Random isotopes in a harmonic body-centred cubic lattice: the zero-point energy

Atoms of mass 1 on the infinite body-centred cubic lattice have one displacement x each. A site has 8 neighbours. A bond costs ½K(x_i − x_j)², with K = 1, and each site has a tether ½x². Independently, with probability 3/4, each atom has its mass multiplied by 1/9.
Bound the quantum ground-state energy per atom, e, with ħ = 1.

Bounds and ranges, including those in percent, are rounded outwards (lower ends down, upper ends up). Gaps and other percentages come from the printed bounds.

Let ξ = 1 or 9 be the factor on an atom's inverse mass, so that ξ_k = ⟨ξᵏ⟩ = 7, 61, 547, 4921, 44287. With D the force-constant matrix in mass-weighted coordinates, e = ½ tr √D per atom. This is 1.47880 to 1.47881 if every ξ = 1, and 4.43641 to 4.43642 if every ξ = 9. It is jointly concave in the ξ's and, as a trace norm, jointly convex in their square roots. By Jensen's inequality, the uniform crystal with ξ = 7 gives e ≤ 3.9126, and that with ξ = 25/4 = ⟨√ξ⟩² gives e ≥ 3.6970. The latter is also the energy of two pure domains, up to rounding.

At most μ₀ = 1 mode per atom can have ω > 0. The moments μ_k = tr Dᵏ per atom are sums over closed walks on the atoms. Staying has the weight 9/m, and stepping along a bond −K/m. Using one atom j times brings a factor ξ_j:
μ₁ = 9ξ₁ = 63
μ₂ = 81ξ₂ + 8ξ₁² = 5333
μ₃ = 729ξ₃ + 216ξ₁ξ₂ = 490995
μ₄ = 6561ξ₄ + 2592ξ₁ξ₃ + 1304ξ₂² + 112ξ₁²ξ₂ + 96ξ₁⁴ = 47628897
μ₅ = 59049ξ₅ + 29160ξ₁ξ₄ + 29520ξ₂ξ₃ + 2520ξ₁²ξ₃ + 2520ξ₁ξ₂² + 4320ξ₁³ξ₂ = 4828140783

Now 2e sums ω over the modes, and μ_k sums ω²ᵏ. By Hölder's inequality, e ≤ ½√(μ₀μ₁) ≤ 3.9687 and e ≥ ½√(μ₁³/μ₂) ≥ 3.4236. Polynomials that are nonnegative for ω ≥ 0 and have no odd power beyond ω, summed over the modes, do better:
(ω − 5)²(ω − 10)²(ω² + 30ω + 275) = ω⁶ − 300ω⁴ + 46875ω² − 337500ω + 687500 ≥ 0, so 675000e ≤ 687500μ₀ + 46875μ₁ − 300μ₂ + μ₃, or e ≤ 3.7507.
ω(ω − 7)²(ω − 10)²(359ω³ + 12206ω² + 149111ω + 687820) = 359ω⁸ − 111882ω⁶ + 13291559ω⁴ − 906367700ω² + 3370318000ω ≥ 0, so 6740636000e ≥ 906367700μ₁ − 13291559μ₂ + 111882μ₃ − 359μ₄, or e ≥ 3.5682.

Such polynomials with n double roots need the moments up to μ_2n, and the best roots are Gauss nodes. The moments are exact, from an expansion in the fluctuations of ξ with the listed number of terms.
n | μ_2n/μ_(2n−1) | terms | e ≥ | e ≤ | gap/upper bound | seconds from n − 1 to n
2 | 97.0 | 822 | 3.5688 | 3.7467 | 4.7% | 0.006
3 | 105 | 8858 | 3.6454 | 3.7085 | 1.7% | 0.02
4 | 112 | 89066 | 3.6848 | 3.7032 | 0.50% | 0.2
5 | 118 | 858746 | 3.6965 | 3.7022 | 0.15% | 2
The moments haven't caught up with the lower bound from uniform crystals, and 3.6970 ≤ e ≤ 3.7022.

The random mixture lies at most 0.15% above two pure domains. At other probabilities, with n = 4 or the domains for the lower bound:
probability | μ₁ | μ₂ | e ≥ | e ≤ | excess over domains
0.1 | 16.2 | 754.92 | 1.7745 (domains) | 1.7782 | at most 0.21%
0.25 | 27 | 1773 | 2.2182 (domains) | 2.2257 | at most 0.34%
0.5 | 45 | 3521 | 2.9576 (domains) | 2.9660 | at most 0.29%
0.9 | 73.8 | 6450.92 | 4.1406 (domains) | 4.1444 | at most 0.091%